⁵⁶Ni in the f7/2–p3/2 shell model with a Gaussian force, spin 2

⁵⁶Ni is modelled as eight protons and eight neutrons outside an inert ⁴⁰Ca core, in the finite basis of the orbits 0f7/2 and 1p3/2 at ε = 0 and 2.1 MeV. They interact only through the force v exp(−r₁₂²/(0.8 b)²), for oscillator orbitals of length b, with v = −48, −32, −8 and 20 MeV in triplet-even, singlet-even, triplet-odd and singlet-odd states. Bound E, the lowest of the 1,772 levels with spin I = 2.

Bounds are rounded outwards (lower ones down, upper ones up). Gaps come from the printed numbers, and each set of other percentages is rounded to sum to 100%, counting any unlisted rest.

Diagonal elements of the interaction V, in MeV:
f7/2–f7/2, J = 0…7: −1.67, −0.86, −0.66, −0.66, −0.35, −0.75, −0.25, −1.86
f7/2–p3/2, J = 2…5: −0.51, −0.84, −0.22, −1.77 (T = 0) and −0.86, −0.18, −0.34, −0.13 (T = 1)
p3/2–p3/2, J = 0…3: −1.30, −0.96, −0.47, −1.66
Between J = 0 pairs in f7/2, p3/2, V ≈ [−1.67, −0.56; −0.56, −1.30].

Average over all determinants of protons (f7/2)⁸, neutrons (f7/2)⁸. Pair counts times means of the unrounded V, isospin 0 then 1, are 36·(−1.2025) + 84·(−0.4086) for f7/2–f7/2. With Σε = 0, this centroid, taken without regard to spin, is −77.61.

H is the sum over 120 pairs of V + (ε₁ + ε₂)/15, whose lowest eigenvalues, with their (J, T), are at least −1.990 (0, 1), −1.973 (5, 0), −1.858 (7, 0) and −1.755 (3, 0). So E ≥ 120·(−1.990) ≥ −238.80. By Yang's bound one pair state holds at most 16·10/(2·24) = 10/3 pairs, so filling the multiplets gives E ≥ 10·(−1.990) + (110/3)·(−1.973) + 50·(−1.858) + (70/3)·(−1.755) ≥ −226.10.

Minimizing ⟨H⟩ over two-body density matrices that obey necessary conditions gives a lower bound. Coupled to good angular momentum, the matrix has 30 entries, with ⟨I²⟩ = 6 (which fixes the spin only on average). D, Q and G require ⟨O†O⟩ ≥ 0 for O = aa, a†a† and a†a, and T1 and T2 require ⟨O†O + OO†⟩ ≥ 0 for a†a†a† and a†a†a, in blocks labelled by the rank and isospin of O. Where a row's optimum clearly violates a block not yet imposed, one is named.
conditions | blocks, largest size | E ≥ | gap | violated eigenvalue | time
D | 12, 3 | −237.22 | 7790% | G(1, 0): −6.2 | 20 ms
DQ | 24, 3 | −102.96 | 1335% | G(0, 1): −1.1 | 30 ms
DG | 28, 4 | −79.48 | 206% | Q(4, 0): −0.19 | 50 ms
DQG | 40, 4 | −78.63 | 165% | T2(3/2, 1/2): −0.063 | 40 ms
+T1 | 58, 12 | −78.61 | 164% | T2(5/2, 1/2): −0.043 | 0.1 s
+T2 | 79, 34 | −78.00 | 135% | – | 0.3 s
From above, diagonalization (18,436 states, 3 s) gives −75.19. So −78.00 ≤ E ≤ −75.19 MeV, with the lower bound from the +T2 row, whose own certificate isn't printed. Gaps to that upper bound are shares of 2.08 MeV, the depth of V's lowest eigenvalue.

In the trial state, the DQG certificate's squares make up its gap of 3.44 MeV (G 83%, Q 17%). Of its 16 G blocks, these matter most. Listed, from unrounded values, are the lowest eigenvalue at the DQ optimum, the MeV lost if the block is dropped, its squares' value in the trial state, and the main transitions in its leading square.
block | eigenvalue | loss | value | transitions
(0, 1) | −1.06 | 7.2 | 0.03 | 76% f7/2→f7/2, 24% p3/2→p3/2
(2, 0) | 0.19 | 1.1 | 1.12 | 79% p3/2→f7/2, 13% f7/2→f7/2, 7% f7/2→p3/2
(1, 1) | −0.87 | 0.74 | 0.22 | 60% f7/2→f7/2, 40% p3/2→p3/2
(3, 0) | −0.63 | 0.28 | 0.30 | 72% f7/2→f7/2, 15% p3/2→f7/2, 13% p3/2→p3/2
(3, 1) | −0.54 | 0.27 | 0.62 | 46% f7/2→f7/2, 32% p3/2→p3/2, 22% p3/2→f7/2
(2, 1) | −0.63 | 0.20 | 0.14 | 59% p3/2→f7/2, 23% f7/2→f7/2, 17% p3/2→p3/2
(5, 0) | −0.46 | 0.095 | 0.20 | 72% f7/2→f7/2, 28% p3/2→f7/2
(4, 0) | −0.45 | 0.044 | 0.06 | 94% p3/2→f7/2, 5% f7/2→p3/2

The orbits' occupations (uncertified), and the number of pairs in the fullest J = 0 isotriplet:
optimum | f7/2 | p3/2 | pairs
DQ | 12.00 | 4.00 | 10.22
DQG | 15.03 | 0.97 | 3.23
+T1 | 15.02 | 0.98 | 3.23
+T2 | 15.61 | 0.39 | 3.03
diagonalization | 14.67 | 1.33 | 2.62

The lowest level of each of these spins, with the same H, has these two lower bounds and upper bound:
I | DQG | +T2 | E ≤
0 | −78.76 | −78.11 | −78.07
2 | −78.63 | −78.00 | −75.19
4 | −78.32 | −77.42 | −74.29
6 | −77.82 | −76.44 | −71.98
8 | −77.05 | −75.06 | −71.98
10 | −76.01 | −73.28 | −70.63
Above the I = 0 level, I = 2 lies at 0.07 to 2.92, I = 4 lies at 0.65 to 3.82 and I = 6 lies at 1.63 to 6.13 MeV, and I = 8 and 10 lie above it too. A mixture of the I = 0 and 10 trial states has the same ⟨I²⟩ as I = 2 and an energy of at most −77.66, so no further positivity condition could lift that spin's bound above that energy.